Two bosons in a double well, in one dimension

Two bosons (ħ = m = 1) move in the continuum on the whole line, in the potential v(x) = −3 exp(−(x + 1.25)²) − 2 exp(−(x − 1.25)²). They have the Gaussian repulsion w(r) = exp(−r²). E is the lowest level, and E′ the second level.

Bounds, including those on v, orbital energies and Onsager's cost, are rounded outwards (lower ones down, upper ones up). Gaps come from the printed numbers.

Cutting the line at ±18 with Neumann conditions can only lower E, and v ≥ −0.001 outside. With one or two particles out there, their repulsion dropped and the rest bounded as below, the energy is at least −2.010 − 0.001 = −2.011 or −2 × 0.001 = −0.002. So a lower bound for |x| < 18 holds on the whole line, up to −2.011.

Inside the cuts, orbitals 1 to 6 have energies of at least −2.010, −1.237, −0.412, 0.002, 0.005, 0.024. Dropping w gives E ≥ −2 × 2.010 = −4.020.

Onsager: w is positive definite, so the two particles with countercharges 1.1 and 0.4 at −1.25 and 1.25 have energy ≥ 0, self-terms included. In place of their repulsion, v gains 1.1w(|x + 1.25|) + 0.4w(|x − 1.25|), at a cost of ½(2 + 1.1² + 0.4²)w(0) + 0.44w(2.5) ≤ 1.686. The new levels inside the cuts give E ≥ −2 × 1.203 − 1.686 = −4.092, worse than dropping w.

A preliminary trial state gives E ≤ −3.45. Bazley's inequality w ≥ P[P(w + c)⁻¹P]⁻¹P − c holds for any projection P and shift c > 0. If P keeps the orbital products with energy under the cutoff −3.45 + c, all others stay at or above −3.45, and a finite matrix gives the bound. For the orbitals (1,1) alone, ⟨w⟩ ≈ 0.641 would become 1/1.541 − 0.2 ≈ 0.449 at c = 0.2. The cutoff −3.25 keeps one state and gives −3.570. The best trial state's main configurations in the first eight orbitals have these uncertified weights.
orbitals | energy | in that matrix's lowest state | in the best trial state (hard-wall orbitals)
(1,1) | −2 × 2.010 = −4.020 | 1.0000 | 0.8592
(1,2) | −2.010 − 1.237 = −3.247 | left out | 0.1272
(2,2) | −2 × 1.237 = −2.474 | left out | 0.0037
(1,3) | −2.010 − 0.412 = −2.422 | left out | 0.0026
(3,3) | −2 × 0.412 = −0.824 | left out | 0.0015
(2,3) | −1.237 − 0.412 = −1.649 | left out | 0.0012
(1,6) | −2.010 + 0.024 = −1.986 | left out | 0.0007
all others | – | under 0.0005 | 0.0039

Rayleigh–Ritz with walls at ±18 gives upper bounds, and gaps are relative to w's effect, 0.565.
c | cutoff | Neumann states | lower | upper | gap | time
0.2 | −3.25 | 1 | −3.57 | −3.37 | 35% | 60 ms
1 | −2.45 | 3 | −3.479 | −3.431 | 8.5% | 60 ms
1.5 | −1.95 | 8 | −3.467 | −3.438 | 5.1% | 60 ms
3 | −0.45 | 38 | −3.4571 | −3.4510 | 1.1% | 80 ms
5 | 1.55 | 229 | −3.4555 | −3.4541 | 0.25% | 0.19 s
10 | 6.55 | 764 | −3.455190 | −3.455128 | 0.011% | 1.5 s
So −3.455190 ≤ E ≤ −3.455128. Removing one particle leaves one particle in [−2.00912, −2.00911], costing 1.446008 to 1.446080.

The same method encloses the other states.
state | bound without w (inside the cuts) | main orbitals and weight | lower | upper | minus E
second level | −3.247 | (1,2), 84% | −3.079409 | −3.079353 | [0.375719, 0.375837]
third level | −2.474 | (1,3), 75% | −2.082710 | −2.082694 | [1.372418, 1.372496]

Other repulsions give:
w | E | E′ − E
0.1 exp(−r²) | [−3.95462, −3.95459] | [0.72446, 0.72450]
0.25 exp(−r²) | [−3.86122, −3.86115] | [0.65343, 0.65352]
0.5 exp(−r²) | [−3.71232, −3.71212] | [0.54142, 0.54168]
1.5 exp(−r²) | [−3.29252, −3.29231] | [0.36858, 0.36942]